Bounds on the magnetization of the Kondo lattice model on the three-leg ladder at n = 1

Spin-½ electrons move on an infinite one-dimensional lattice with sites A, B and C in each cell. Each site i also has a localized spin ½, labelled i′. Each cell's bonds, with the far end's cell offset in brackets, are of three types:
  α (legs): A–A(1), C–C(1)
  β (legs): B–B(1)
  γ (rungs): A–B, B–C
Coordination numbers are 3 for A and C, and 4 for B.

  H = −Σ_bonds t T_ij + Σ_sites J_K S_i·S_i′,

with T_ij = Σ_σ (c†_iσ c_jσ + h.c.) and S_i the spin at i. Here t = 1 and J_K = 1. There is n = 1 electron per site. Let m be twice the total Sᶻ per site, and e(m) the lowest energy per site at that m. How large can m be in a ground state, with and without a field term −b m?

Bounds are rounded outwards (lower ones down, upper ones up), the lines' intercepts down and trial values Φ up; a tiny safety margin can shift even round values. Percentages come from the printed numbers, and the percentage of saturation is rounded up.

Lower bounds come from Anderson's argument. In a symmetry-averaged state equivalent terms have equal means, so one cell of H − 2bSᶻ has the same mean as any cluster operator h with the same total coefficient for each type of term. That mean is at least the lowest level of h over all particle numbers, or the sum of these if several clusters share h. The equivalent sites are A ~ C. The coefficients are optimized on the sites A0 B0 A1 (I) and A0 B0 B1 (II), and then on A0 B0 A1 B1, in 1 s a point. Sites are named by position, so B1 is site B of cell 1. Upper bounds are from matrix-product states of bond dimension up to 56. The gap between the two is given relative to the energy 0.817 that the lowest trial state gains over uncorrelated sites, filled at random so as to minimize just the on-site terms. These have energy −0.750.

At m = 1/3, with sites numbered from 1 as listed, the coefficients on three sites, at b = 0, round to
  h on I = −2 T_13 − 1.33 T_12 + 2 S_1·S_1′ − 0.08 Sᶻ_1 + 0.1 Sᶻ_3 − 0.01 Sᶻ_1′ − 0.04 Sᶻ_2.
  h on II = −T_23 − 0.67 T_12 + S_2·S_2′ − 0.02 Sᶻ_1 + 0.01 Sᶻ_1′ − 0.03 Sᶻ_2 + 0.07 Sᶻ_3.
With 0, 1, 2, … electrons the lowest levels are about −0.01, −3.27, −4.905, −4.907, −4.905, −3.27, −0.01 on I; −0.01, −1.64, −2.466, −2.470, −2.466, −1.64, −0.01 on II. The proved minima give e ≥ [−4.9068 − 2.4700]/3 ≥ −2.459. A separate certificate, not shown, has less rounded coefficients, and its own minima over all particle numbers give −2.452.

At m = 5/3, the coefficients on three sites, at b = 3.67, round to
  h on I = −2 T_13 − 0.69 T_12 + 0.51 S_3·S_3′ − 5.95 Sᶻ_1 − 4.26 Sᶻ_3 − 4.27 Sᶻ_3′ − 0.97 Sᶻ_2.
  h on II = −T_23 − 1.31 T_12 + 1.49 S_1·S_1′ + 0.52 S_2·S_2′ + 0.48 S_3·S_3′ − 4.47 Sᶻ_1 − 10.41 Sᶻ_1′ − 4.13 Sᶻ_2 − 2.24 Sᶻ_3 − 3.84 Sᶻ_2′ − 3.5 Sᶻ_3′.
The levels are about −2.14, −6.75, −7.599, −7.601, −7.599, −6.75, −2.14 on I; −8.88, −12.31, −13.667, −13.673, −13.667, −12.31, −8.88 on II. The proved minima give e ≥ [−7.6006 − 13.6726 + 3.67 × 5]/3 ≥ −0.975. A separate certificate with less rounded coefficients gives −0.974.

The table's other lower bounds, including all those on 4 sites, come from separate certificates that are not shown. Unless stated otherwise, what follows uses the better lower bound in each row. Full polarization is m = 2. Each certificate holds at every m, as a line of slope b below e(m).
m | lower bound, 3 sites | lower bound, 4 sites | upper bound | gap | the better bound's line
0 | −2.453 | −2.104 | −1.567 | 66% | −2.104
1/3 | −2.452 | −2.087 | −1.527 | 69% | −2.104 + 0.05m
2/3 | −2.450 | −2.063 | −1.492 | 70% | −2.145 + 0.123m
1 | −2.424 | −2.022 | −1.430 | 72% | −2.303 + 0.281m
4/3 | −2.144 | −1.730 | −1.263 | 57% | −2.898 + 0.876m
5/3 | −0.974 | −0.974 | −0.729 | 30% | −7.091 + 3.67m
The fully polarized state is a single product state, with e(2) = 0.25 exactly.

Without a field, no line may lie above a trial energy at the ground state's m. Here the state with m = 0 reaches −1.567, so m ≤ (−1.567 + 7.091)/3.67 ≤ 1.51. That is 76% of saturation at most. By convexity and spin reversal e(0) is the minimum, so full polarization costs at least 0.250 + 1.567 = 1.817 and at most 0.250 + 2.104 = 2.354 per site. To beat the state with m = 5/3, saturation needs b ≥ (0.250 + 0.729)/(1/3) ≥ 2.937.

In a field, m minimizes e − bm. A line a + sm and a trial value Φ of e − bm then require a + (s − b)m ≤ Φ.
  At b = 0.7 the state with m = 4/3 reaches −2.196, so m ≥ (−2.196 + 2.104)/(0.05 − 0.7) ≥ 0.14 and m ≤ (−2.196 + 7.091)/(3.67 − 0.7) ≤ 1.65.
  At b = 1.5 the state with m = 4/3 reaches −3.263, so m ≥ (−3.263 + 2.145)/(0.123 − 1.5) ≥ 0.81 and m ≤ (−3.263 + 7.091)/(3.67 − 1.5) ≤ 1.77.
  At b = 2.2 the state with m = 5/3 reaches −4.395, so m ≥ (−4.395 + 2.898)/(0.876 − 2.2) ≥ 1.13 and m ≤ (−4.395 + 7.091)/(3.67 − 2.2) ≤ 1.84.
  At b = 2.9 the state with m = 5/3 reaches −5.562, so m ≥ (−5.562 + 2.898)/(0.876 − 2.9) ≥ 1.31 and m ≤ (−5.562 + 7.091)/(3.67 − 2.9) ≤ 1.99.

Convexity also brackets the field that holds a given m between chords (lower limits under 0.01 are left out):
  m = 1/3: b ≤ (−1.263 + 2.087) ≤ 0.83
  m = 2/3: b ≤ (−1.263 + 2.063)/(2/3) ≤ 1.20
  m = 1: b ≤ (−0.729 + 2.022)/(2/3) ≤ 1.94
  m = 4/3: b ≤ (0.250 + 1.730)/(2/3) ≤ 2.97
  m = 5/3: b ≥ (−0.974 + 1.263)/(1/3) ≥ 0.86 and b ≤ (0.250 + 0.974)/(1/3) ≤ 3.68